Casimir bounds for a Heisenberg magnet in a field on an infinite stub chain

Site i has spin sᵢ and spin vector Sᵢ (ħ = 1). H is the sum of h over all shifts of the site numbers by multiples of 3. Enclose the ground-state energy per cell, e₀, for
  (a) h = S₁·S₂ + S₁·S₃ + S₃·S₄ − (5/2)(S₁ᶻ + S₂ᶻ + S₃ᶻ), with spin 1/2 on sites 1 and 3; 1 on site 2
  (b) h = 2S₁·S₂ + S₁·S₃ + 2S₃·S₄ − 3(S₁ᶻ + S₂ᶻ + S₃ᶻ), with all spins 1

(a) Giving each term its own lowest eigenvalue, e₀ ≥ −15/2. Larger blocks can do better, and the addition of angular momenta solves some of them. Translates of a term count as the same term.

If the spins of two groups of sites add up to p ≥ q, the scalar product of their spin vectors is at least −q(p + 1). Two groups of sites whose spins add up to p and q have, at total spin S, a scalar product of at least [S(S+1) − p(p+1) − q(q+1)]/2. When a block's field μ equals one of its allowed values of S, S(S+1)/2 − μS is least there. Allowing single bonds to take shares of the field, write h as the sum of the left sides in
  −S₂ᶻ ≥ −1
  (3/2)(−S₃ᶻ) ≥ −3/4
  S₄·S₃ ≥ −(1/2)·(3/2) = −3/4
  S₁·S₂ − (3/2)(S₁ + S₂)ᶻ ≥ (15/4 − 3/4 − 2)/2 − 9/4 = −7/4
  S₁·S₃ − (S₁ + S₃)ᶻ ≥ (2 − 2·(3/4))/2 − 1 = −3/4
The shared terms add up: −1 − 1·(3/2) = −5/2 for S₂ᶻ; −3/2 − 1 = −5/2 for S₃ᶻ; −1·(3/2) − 1 = −5/2 for S₁ᶻ. So e₀ ≥ −5.

Allowing stars (a site with some of its neighbours), write h as the sum of the left sides in
  (1/2)(−S₂ᶻ) ≥ −1/2
  (1/2)[S₁·S₃ − (S₁ + S₃)ᶻ] ≥ (1/2)[(2 − 2·(3/4))/2 − 1] = −3/8
  (3/4)[S₄·(S₃ + S₅) − 2(S₃ + S₄ + S₅)ᶻ] ≥ (3/4)[(6 − 3/4 − 15/4)/2 − 4] = −39/16
  (1/4)S₄·(S₃ + S₆) ≥ −(1/4)·(1/2)·2 = −1/4
  (1/4)[S₁·(S₂ + S₃) − 2(S₁ + S₂ + S₃)ᶻ] ≥ (1/4)[(6 − 3/4 − 15/4)/2 − 4] = −13/16
Here −1/2 − (3/4)·2 − (1/4)·2 = −5/2 for S₂ᶻ, S₁ᶻ, S₃ᶻ; 1/2 + 1/4 + 1/4 = 1 for S₁·S₃; 3/4 + 1/4 = 1 for S₃·S₄, S₁·S₂. So e₀ ≥ −35/8 = −4.375.

For an upper bound, take the state, repeated every six sites, with
  S₃ + S₅ + S₆ (spin 2) and S₄ coupled to spin 3/2 up, with scalar product −3/2 and ⟨S₃ᶻ⟩ = ⟨S₆ᶻ⟩ = 9/20, ⟨S₄ᶻ⟩ = −3/10, ⟨S₅ᶻ⟩ = 9/10
  S₁ᶻ = 1/2, S₂ᶻ = 1
In a group of sites at its largest spin p, Sᵢ acts as sᵢ/p times the group's spin, and an inner bond gives sᵢsⱼ. The moments follow from a rule: if spins p and q are coupled to total spin S with Sᶻ = S, the first has the mean z component [S(S+1) + p(p+1) − q(q+1)]/(2S + 2). A bond between separate factors of the state gives ⟨Sᵢᶻ⟩⟨Sⱼᶻ⟩. Two cells give e₀ ≤ [1/2 + (1/2)·(9/20) − 3/8 − 3/4 − 3/8 + (9/20)·(1/2) − (5/2)·3]/2 = −4.025.

Hence −4.375 ≤ e₀ ≤ −4.025, a gap of 8.7% of the trial energy's depth below the spectrum's mean (at 0). A ring of 9 sites gives −4.096 (uncertified).

(b) Term by term, e₀ ≥ −19.

Allowing single bonds to take shares of the field, write h as the sum of the left sides in
  −S₂ᶻ ≥ −1
  2(−S₃ᶻ) ≥ −2
  S₄·S₃ ≥ −1·2 = −2
  S₄·S₃ − (S₃ + S₄)ᶻ ≥ (2 − 2·2)/2 − 1 = −2
  2[S₁·S₂ − (S₁ + S₂)ᶻ] ≥ 2[(2 − 2·2)/2 − 1] = −4
  S₁·S₃ ≥ −2
Here −1 − 2 = −3 for S₂ᶻ, S₁ᶻ; −2 − 1 = −3 for S₃ᶻ; 1 + 1 = 2 for S₃·S₄. So e₀ ≥ −13.

Allowing stars, write h as the sum of the left sides in
  (5/4)[S₄·(S₃ + S₅) − 2(S₃ + S₄ + S₅)ᶻ] ≥ (5/4)[(6 − 2 − 6)/2 − 4] = −25/4
  (1/4)S₄·(S₃ + S₆) ≥ −(1/4)·1·3 = −3/4
  (1/4)[S₁·(S₂ + S₃) − 2(S₁ + S₂ + S₃)ᶻ] ≥ (1/4)[(6 − 2 − 6)/2 − 4] = −5/4
  (1/2)S₄·(S₃ + S₅ + S₆) ≥ −(1/2)·1·4 = −2
Here 5/4 + 1/4 + 1/2 = 2 for S₃·S₄, S₁·S₂; −(5/4)·2 − (1/4)·2 = −3 for S₁ᶻ, S₃ᶻ, S₂ᶻ; 1/4 + 1/4 + 1/2 = 1 for S₁·S₃. So e₀ ≥ −41/4 = −10.25.

For an upper bound, take the state, repeated every three sites, with
  S₃ + S₅ (spin 2) and S₄ coupled to spin 1 up, with scalar product −3 and ⟨S₃ᶻ⟩ = ⟨S₅ᶻ⟩ = 3/4, ⟨S₄ᶻ⟩ = −1/2
This gives ⟨h⟩ = 2·(−3/2) + (−1/2)·(3/4) + 2·(−3/2) − 3 = −75/8 = −9.375.

Hence −10.25 ≤ e₀ ≤ −9.375, a gap of 9.3% of the trial energy's depth below the spectrum's mean (at 0). A ring of 6 sites gives −9.726.